Exactly solvable pieces for the mixed-spin (1, 1/2) Heisenberg model on a 1/4-depleted square lattice, J = (1/3, 1)

Spins 1 (A sites) and 1/2 (B sites) sit on an infinite square lattice with 1/4 of its sites removed. Its 2D cell has three sites (A1, A2, B), and A2(1,0) is A2 shifted by (1,0) cells. Each cell's four bonds form two symmetry classes:
class 1, J₁ = 1/3: A1–A2, A1–A2(1,0) (making chains)
class 2, J₂ = 1: A1–B(0,−1), A2–B (making three-site paths)
H = Σ J Sᵢ·Sⱼ counts each bond once, with ħ = 1. Bound the ground-state energy per site, e.

Decimal bounds are rounded outwards (lower ones down, upper ones up). Gaps and percentages come from the printed numbers.

Let cₖ be the mean of ⟨S·S⟩ over class k. The classes have 2/3 and 2/3 bonds per site, so e = (2/9)c₁ + (2/3)c₂. An operator inequality on a small piece, averaged over its symmetry copies, constrains c₁ and c₂ in any state. Minimizing e under such constraints gives a lower bound. A piece's sites are numbered as listed, and a sum of spins shares its letter with its quantum number.

Single bonds allow −2 ≤ c₁ ≤ 1 for spins 1 and 1 and −1 ≤ c₂ ≤ 1/2 for spins 1/2 and 1, so e ≥ −10/9, with the optimum c = (−2, −1).

Stars.
(a) On the two-arm star {B, A2, A1(0,1)}, K = S₂+S₃ and T = S₁+K give S₁·K = (1/2)T(T+1) − (1/2)K(K+1) − 3/8, with minimum −3/2 at (K, T) = (2, 3/2) (next −1 at (1, 1/2), then 0 at (0, 1/2)). Its two bonds of class 2 give 2c₂ ≥ −3/2, which the last optimum's −2 violates.
(b) On the three-arm star {A1, B(0,−1), A2, A2(1,0)}, K = S₂+S₃+S₄ and T = S₁+K give S₁·K = (1/2)T(T+1) − (1/2)K(K+1) − 1, with minimum −7/2 at (K, T) = (5/2, 3/2) (next −5/2 at (3/2, 1/2)). Its bonds 1–3, 1–4 (class 1) and 1–2 (class 2) give 2c₁ + c₂ ≥ −7/2, which the last optimum's −5 violates.
By (a) and (b), e = (5/18)(2c₂) + (1/9)(2c₁ + c₂) ≥ −5/12 − 7/18 = −29/36, now at c = (−11/8, −3/4).

Trial states give upper bounds.
Put A2 down and A1 and B up, reversing with each step along the second axis. Then 2 of 2 and 2 of 2 bonds are antiparallel, so c = (−1, −1/2) and e ≤ −5/9 < −0.5555.
On each antiparallel bond, with i up and j down, now apply exp(−2iθ SˣᵢSʸⱼ), and write s = sin θ, u = cos θ. These gates commute, and a partner of spin S shortens a site's mean spin by u^(2S). Summing 2S over a site's partners gives m = 5 (A1, A2) and 4 (B). With g = uᵐ⁻¹, a gated bond's ⟨S·S⟩ is multiplied by gᵢgⱼ + s(gᵢ + gⱼ):
  c₁ = −u⁸ − 2su⁴
  c₂ = −(1/2)u⁷ − (1/2)su³ − (1/2)su⁴
At s = 0.23, c ≈ (−1.21723, −0.62254) and e ≤ −0.6855.
Or isolate the two-arm star {B(0,−1), A1, A2(0,−1)}, repeated in every cell. Rotation-averaged ground states make all other bonds vanish. On {B(0,−1), A1, A2(0,−1)}, the levels are those of (a). So e ≤ (−3/2)/3 = −1/2 = −0.5.

Each row keeps the pieces above it, except in the last column. Gaps run from the exact fractions above to the −0.6855 of the gated state, relative to its magnitude.
pieces added | inequalities kept for these pieces (the strongest for each left side) | e ≥ | gap | e ≥ from these and single bonds
single bonds | 4 | −1.1112 | 62% | −1.1112
stars | 4 | −0.8056 | 18% | −0.8056
Of the inequalities kept in all rows together, two aren't printed above, as no bound in the table needs them.

So −0.8056 ≤ e ≤ −0.6855. The gated state leaves slack 0.2549 in (a) and 0.4430 in (b). Multiplied by 5/18 and 1/9, that is 59% and 41% of the gap of 0.1201. With e ≤ −0.6855, the inequalities above force −1.484 ≤ c₁ ≤ −0.834; −0.750 ≤ c₂ ≤ −0.533. Separable pairs have c₂ ≥ −1/2, so there are entangled bonds in class 2.